Ising dimerized zigzag chain, with J₁, J₂, J₃, J₄, J₅ and h

Each cell of an infinite dimerized zigzag chain has spins a and b, each ±1. A prime marks a spin of the previous cell, and a double prime one of the cell before that. The energy is the sum over cells of w = J₁ab + J₂ab′ + J₃(aa′ + bb′) + J₄ba′ + J₅ab″ − h(a + b). Bound the least energy per cell, E₀, over all sequences, for (J₁, J₂, J₃, J₄, J₅, h) = (3, −1, 1, 1, −2, 3), (2, 2, 2, −1, 2, 8) and (−5, −7, 2, 6, 4, 4).

Write a cell (a, b) as U = ++, X = +−, Y = −+ or D = −−. A sequence is a walk v → v′ on 16 states, the last two cells, and w(x) is the cost of appending x. For any function u, u(v′) − u(v) telescopes, so E₀ ≥ min [w + u(v′) − u(v)] over all steps. Any cycle's mean cost is an upper bound, and the best u reaches the minimum mean cycle.

For (3, −1, 1, 1, −2, 3), no step is cheaper than appending X to UU, so E₀ ≥ −3 − 1 − 1 − 2 = −7. Let fₖ(v) = min [w + fₖ₋₁(v′)], with f₀ = 0, be the least cost of k steps from v.

v | w(U) | w(X) | w(Y) | w(D) | f₁ | f₂ | f₃ | f₄
UU | −3 | −7 | 1 | 9 | −7 | −10 | −17 | −20
UX | −3 | −3 | −3 | 9 | −3 | −10 | −13 | −20
UY | −7 | −7 | 1 | 13 | −7 | −14 | −17 | −24
UD | −7 | −3 | −3 | 13 | −7 | −10 | −17 | −24
XU | 1 | −3 | −3 | 5 | −3 | −10 | −17 | −20
XX | 1 | 1 | −7 | 5 | −7 | −10 | −17 | −24
XY | −3 | −3 | −3 | 9 | −3 | −10 | −17 | −20
XD | −3 | 1 | −7 | 9 | −7 | −10 | −17 | −24
YU | −3 | −7 | 1 | 9 | −7 | −10 | −17 | −20
YX | −3 | −3 | −3 | 9 | −3 | −10 | −13 | −20
YY | −7 | −7 | 1 | 13 | −7 | −14 | −17 | −24
YD | −7 | −3 | −3 | 13 | −7 | −10 | −17 | −24
DU | 1 | −3 | −3 | 5 | −3 | −10 | −17 | −20
DX | 1 | 1 | −7 | 5 | −7 | −10 | −17 | −24
DY | −3 | −3 | −3 | 9 | −3 | −10 | −17 | −20
DD | −3 | 1 | −7 | 9 | −7 | −10 | −17 | −24

Cutting the walk into free pieces of k steps gives E₀ ≥ min fₖ/k = −7, −7, −17/3, −6. Karp's algorithm finds the cycle (UXXYY), which gives E₀ ≤ −27/5, leaving gaps of 11%, 11%, 1.9%, 4.2%. Gaps are relative to the full range of the energy per cell, from the minimum to the maximum mean cycle, 72/5. Take u = min [fₖ + (27/5)k] over k = 0 to 4. Then no excess Δ = w + u(v′) − u(v) + 27/5 is negative:

v | u | Δ(U) | Δ(X) | Δ(Y) | Δ(D)
UU | −8/5 | 12/5 | 0 | 24/5 | 68/5
UX | 0 | 8/5 | 0 | 8/5 | 12
UY | −16/5 | 0 | 8/5 | 32/5 | 96/5
UD | −12/5 | 0 | 12/5 | 4 | 92/5
XU | −4/5 | 28/5 | 16/5 | 0 | 44/5
XX | −12/5 | 8 | 32/5 | 0 | 52/5
XY | −4/5 | 8/5 | 16/5 | 0 | 64/5
XD | −12/5 | 4 | 32/5 | 0 | 72/5
YU | −8/5 | 12/5 | 0 | 24/5 | 68/5
YX | 0 | 8/5 | 0 | 8/5 | 12
YY | −16/5 | 0 | 8/5 | 32/5 | 96/5
YD | −12/5 | 0 | 12/5 | 4 | 92/5
DU | −4/5 | 28/5 | 16/5 | 0 | 44/5
DX | −12/5 | 8 | 32/5 | 0 | 52/5
DY | −4/5 | 8/5 | 16/5 | 0 | 64/5
DD | −12/5 | 4 | 32/5 | 0 | 72/5

Δ vanishes along YY → YU → UX → XX → XY → YY, which repeats (UXXYY), so E₀ = (J₂ + 2J₃ + 5J₅ − 3J₁ − 3J₄ − 2h)/5 = −27/5. No other cycle ties. A cheapest fault, …(UXXYY) UXYY (UXXYY)…, pays 8/5 on UX → XY. Now vary h ≥ 0 alone. As E₀ is concave, certificates at the crossings and limits (not shown) prove the whole table.

a ground state | E₀ | range
(XXYY) | −5 | 0 ≤ h ≤ 2
(UXXYY) | (−21 − 2h)/5 | 2 ≤ h ≤ 11/3
(UXUY) | −2 − h | 11/3 ≤ h ≤ 5
(U) | 3 − 2h | h ≥ 5

For (2, 2, 2, −1, 2, 8), no step is cheaper than appending U to XD, so E₀ ≥ 2 − 2 − 4 + 1 − 2 − 16 = −21.

v | w(U) | w(X) | w(Y) | w(D) | f₁ | f₂ | f₃ | f₄
UU | −7 | 3 | −7 | 11 | −7 | −16 | −25 | −36
UX | −15 | 3 | −7 | 19 | −15 | −26 | −33 | −42
UY | −9 | −3 | −1 | 13 | −9 | −18 | −29 | −36
UD | −17 | −3 | −1 | 21 | −17 | −28 | −35 | −44
XU | −11 | −1 | −3 | 15 | −11 | −18 | −27 | −36
XX | −19 | −1 | −3 | 23 | −19 | −30 | −37 | −46
XY | −13 | −7 | 3 | 17 | −13 | −22 | −33 | −40
XD | −21 | −7 | 3 | 25 | −21 | −32 | −39 | −48
YU | −7 | 3 | −7 | 11 | −7 | −16 | −25 | −36
YX | −15 | 3 | −7 | 19 | −15 | −26 | −33 | −42
YY | −9 | −3 | −1 | 13 | −9 | −18 | −29 | −36
YD | −17 | −3 | −1 | 21 | −17 | −28 | −35 | −44
DU | −11 | −1 | −3 | 15 | −11 | −18 | −27 | −36
DX | −19 | −1 | −3 | 23 | −19 | −30 | −37 | −46
DY | −13 | −7 | 3 | 17 | −13 | −22 | −33 | −40
DD | −21 | −7 | 3 | 25 | −21 | −32 | −39 | −48

So E₀ ≥ min fₖ/k = −21, −16, −13, −12. Karp's algorithm finds the cycle (UUYX), which gives E₀ ≤ −9, leaving gaps of 35%, 21%, 12%, 8.8%. Gaps are relative to the full range, 34. Take u = min [fₖ + 9k] over k = 0 to 4. Then no excess Δ = w + u(v′) − u(v) + 9 is negative:

v | u | Δ(U) | Δ(X) | Δ(Y) | Δ(D)
UU | 0 | 2 | 4 | 0 | 10
UX | −8 | 0 | 8 | 4 | 22
UY | −2 | 2 | 0 | 8 | 14
UD | −10 | 0 | 4 | 12 | 26
XU | −2 | 0 | 2 | 6 | 16
XX | −12 | 0 | 8 | 12 | 30
XY | −6 | 2 | 0 | 16 | 22
XD | −14 | 0 | 4 | 20 | 34
YU | 0 | 2 | 4 | 0 | 10
YX | −8 | 0 | 8 | 4 | 22
YY | −2 | 2 | 0 | 8 | 14
YD | −10 | 0 | 4 | 12 | 26
DU | −2 | 0 | 2 | 6 | 16
DX | −12 | 0 | 8 | 12 | 30
DY | −6 | 2 | 0 | 16 | 22
DD | −14 | 0 | 4 | 20 | 34

Δ vanishes along YX → XU → UU → UY → YX, which repeats (UUYX), so E₀ = J₄ − h = −9. No other cycle ties. A cheapest fault, …(UUYX) UUUYX (UUYX)…, pays 2 on UU → UU. Now vary J₄ alone.

a ground state | E₀ | range
(UUYX) | J₄ − 8 | J₄ ≤ 0
(UX) | −8 | 0 ≤ J₄ ≤ 10/3
(UXYUD) | (−30 − 3J₄)/5 | 10/3 ≤ J₄ ≤ 10
(X) | −2 − J₄ | J₄ ≥ 10

For (−5, −7, 2, 6, 4, 4), no step is cheaper than appending U to XY, so E₀ ≥ −5 − 7 − 6 − 4 − 8 = −30.

v | w(U) | w(X) | w(Y) | w(D) | f₁ | f₂ | f₃ | f₄
UU | −6 | −4 | 14 | −4 | −6 | −18 | −46 | −52
UX | 4 | 14 | −4 | −14 | −14 | −34 | −48 | −60
UY | −22 | 4 | 6 | 12 | −22 | −28 | −40 | −68
UD | −12 | 22 | −12 | 2 | −12 | −42 | −48 | −60
XU | −14 | −12 | 22 | 4 | −14 | −26 | −46 | −60
XX | −4 | 6 | 4 | −6 | −6 | −26 | −40 | −52
XY | −30 | −4 | 14 | 20 | −30 | −36 | −48 | −76
XD | −20 | 14 | −4 | 10 | −20 | −34 | −46 | −66
YU | −6 | −4 | 14 | −4 | −6 | −18 | −46 | −52
YX | 4 | 14 | −4 | −14 | −14 | −34 | −48 | −60
YY | −22 | 4 | 6 | 12 | −22 | −28 | −40 | −68
YD | −12 | 22 | −12 | 2 | −12 | −42 | −48 | −60
DU | −14 | −12 | 22 | 4 | −14 | −26 | −46 | −60
DX | −4 | 6 | 4 | −6 | −6 | −26 | −40 | −52
DY | −30 | −4 | 14 | 20 | −30 | −36 | −48 | −76
DD | −20 | 14 | −4 | 10 | −20 | −34 | −46 | −66

So E₀ ≥ min fₖ/k = −30, −21, −16, −19. Karp's algorithm finds the cycle (UXD), which gives E₀ ≤ −46/3, leaving gaps of 48%, 18%, 2.2%, 12%. Gaps are relative to the full range, 92/3. Take u = min [fₖ + (46/3)k] over k = 0 to 4. Then no excess Δ = w + u(v′) − u(v) + 46/3 is negative:

v | u | Δ(U) | Δ(X) | Δ(Y) | Δ(D)
UU | 0 | 28/3 | 8 | 68/3 | 0
UX | −10/3 | 68/3 | 98/3 | 0 | 0
UY | −20/3 | 0 | 68/3 | 64/3 | 68/3
UD | −34/3 | 44/3 | 146/3 | 0 | 24
XU | 0 | 4/3 | 0 | 92/3 | 8
XX | 0 | 34/3 | 64/3 | 14/3 | 14/3
XY | −44/3 | 0 | 68/3 | 112/3 | 116/3
XD | −14/3 | 0 | 34 | 4/3 | 76/3
YU | 0 | 28/3 | 8 | 68/3 | 0
YX | −10/3 | 68/3 | 98/3 | 0 | 0
YY | −20/3 | 0 | 68/3 | 64/3 | 68/3
YD | −34/3 | 44/3 | 146/3 | 0 | 24
DU | 0 | 4/3 | 0 | 92/3 | 8
DX | 0 | 34/3 | 64/3 | 14/3 | 14/3
DY | −44/3 | 0 | 68/3 | 112/3 | 116/3
DD | −14/3 | 0 | 34 | 4/3 | 76/3

Δ vanishes along XD → DU → UX → XD, which repeats (UXD), so E₀ = (J₁ + J₂ − 2J₃ − 3J₄ − 3J₅)/3 = −46/3. The only other such cycle, (UDY), shares no state with it, so there is no residual entropy. Now vary h ≥ 0 alone.

a ground state | E₀ | range
(UXD) | −46/3 | 0 ≤ h ≤ 8
(UXY) | (−30 − 2h)/3 | 8 ≤ h ≤ 9
(U) | 2 − 2h | h ≥ 9